Rotational levels of ¹¹⁴Cd⁷⁹Br up to J = 80

For the ²Σ⁺ state of ¹¹⁴Cd⁷⁹Br, with electron spin ignored, let ρ = r/(2.5 Å) > 0 be the scaled bond length and z = 1 − 1/ρ. At rotational quantum number J, in cm⁻¹,

H_J = 0.05786(−d²/dρ² + J(J + 1)/ρ²) + V, V = 213900z² − 294000z³ − 73000z⁴ − 3172000z⁵ + 21000000z⁶.

The constant B = 0.05786 belongs to the reduced mass 46.619 u. V was fitted to CCSD(T)/def2-TZVPP energies from 2.33 to 2.87 Å (rms error 0.9 cm⁻¹ about its unrounded minimum) and made to keep a single well outside that range; the rounded numbers define H_J.

Bound the lowest eigenvalue E(J) for J ≤ 80, and the rotational constant B₀ = 0.05786⟨1/ρ²⟩ of the J = 0 state. All claims are about this model, not about experiment.

Bounds, including the coefficients of linear ones, the range of B₀'s percentage change and any figure marked "at least", are rounded outwards (lower ones down, upper ones up). Gaps and percentages come from the printed numbers.

By Sturm's theorem V ≥ 160300z² for all z < 1. The right side is Kratzer's potential, 160300/ρ² − 320600/ρ + 160300. Its 1/ρ² term joins the centrifugal one, leaving a Coulomb problem at any J. With g = 160300/0.05786 = 2770480.47 and n = ½ + √(g + (J + ½)²),

E(J) ≥ 160300·(1 − g/n²).

At J = 0, n = 1664.976110 and E ≥ 96.2; at J = 80, n = 1666.921531 and E ≥ 469.9. The curve 160000z², also under V and with its own g = 2765295.54, gives a lower bound β on the next level when n is raised by 1.

Trial functions ρ^p exp(−bρ) have rational moments. For J = 0 take p = 1922.05 and b = 1920, so that (3844.1 − k)⟨zᵏ⁺¹⟩ = (4.1 − 2k)⟨zᵏ⟩ + k⟨zᵏ⁻¹⟩ and ⟨z⟩ = 0.00107, ⟨z²⟩ = 0.000260789, ⟨z³⟩ = 5.620×10⁻⁷, ⟨z⁴⟩ = 2.03×10⁻⁷, ⟨z⁵⟩ = 3.79×10⁻¹⁰ and ⟨z⁶⟩ = 2.64×10⁻¹⁰. The kinetic energy is 0.05786·1920²/3843.1 = 55.5008 and ⟨V⟩ = 55.7829 − 0.1652 − 0.0148 − 0.0012 + 0.0056. The sum ε, rounded up below, is an upper bound, and with the variance σ² Temple's lower bound is ε − σ²/(β − ε).

J | Kratzer's bound | p | b | ε | σ² | β | Temple's bound
0 | 96.2 | 1922.05 | 1920 | 111.108 | 9.67 | 288.2 | 111.053
20 | 120.5 | 1922.3 | 1920 | 135.362 | 9.66 | 312.5 | 135.306
40 | 191.0 | 1919.9 | 1917 | 205.779 | 9.68 | 382.8 | 205.724
60 | 307.5 | 1917.95 | 1914 | 322.270 | 9.69 | 499.1 | 322.215
80 | 469.9 | 1915.4 | 1910 | 484.682 | 9.69 | 661.3 | 484.626

At J = 80 the gap between the bounds, relative to the rotational energy 373.6, is 4.0% with Kratzer's curve (200 ms) and 0.015% with Temple's (70 ms, given β). Mixing in the powers ρ^(p−2) to ρ^(p+2) gives [484.667234, 484.667258], or 6.4×10⁻⁶% (4 ms, given β, p and b), and with ρ^(p−4) to ρ^(p+4) the gap is 2.7×10⁻⁷% (6 ms). Those nine functions give 111.093448 ≤ E(0) ≤ 111.093449, 135.346475 ≤ E(20) ≤ 135.346476, 205.764386 ≤ E(40) ≤ 205.764387, 322.255367 ≤ E(60) ≤ 322.255368 and 484.667253 ≤ E(80) ≤ 484.667254.

H_J is linear in λ = J(J + 1), so E is a minimum of linear functions and concave in λ. It lies above the chord from λ = 0 to 6480, and below the line given by the J = 0 trial function, whose ⟨1/ρ²⟩ is 3840²/(3844.1·3843.1). For all 81 values of J at once,

111.093 + 0.0576502λ ≤ E(J) ≤ 111.108 + 0.0577517λ.

At J = 40 (λ = 1640) this reads 205.639328 ≤ E ≤ 205.820788. The chord loses 0.13 there, against 15 for Kratzer's curve.

B₀ is the slope at λ = 0, so it lies between the slopes of the chords on either side. The operator is just as well defined for the unphysical λ = ±¼. Thirteen functions give E ≥ 111.07901069871 at λ = −¼, E ≤ 111.09344867019 at 0 and E ≥ 111.10788663969 at ¼, so 0.0577518780 ≤ B₀ ≤ 0.0577518860. Zero-point motion thus changes the rotational constant of ¹¹⁴Cd⁷⁹Br by −0.1869% to −0.1868%. Dunham's first-order estimate, with ω = 2√(0.05786·213900) and a₁ = −294000/213900 − 2, is B + 3B²(1 + a₁)/ω = 0.057752818, too high by at least 9.3×10⁻⁷.

Concavity also makes the rigid rotor E(0) + B₀λ an upper bound. Its certified excess, beside the usual centrifugal estimate (0.05786²/213900)λ², is:

J | excess | estimate
20 | [0.0027607, 0.0027662] | 0.00276086
40 | [0.042140, 0.042157] | 0.0420953
60 | [0.209953, 0.209985] | 0.209656
80 | [0.658363, 0.658418] | 0.65720

At J = 80 the estimate is too low by at least 0.0011.

Gaps and ratios use the printed bounds unless stated. Intermediate decimals and uncertified values are each rounded from full precision.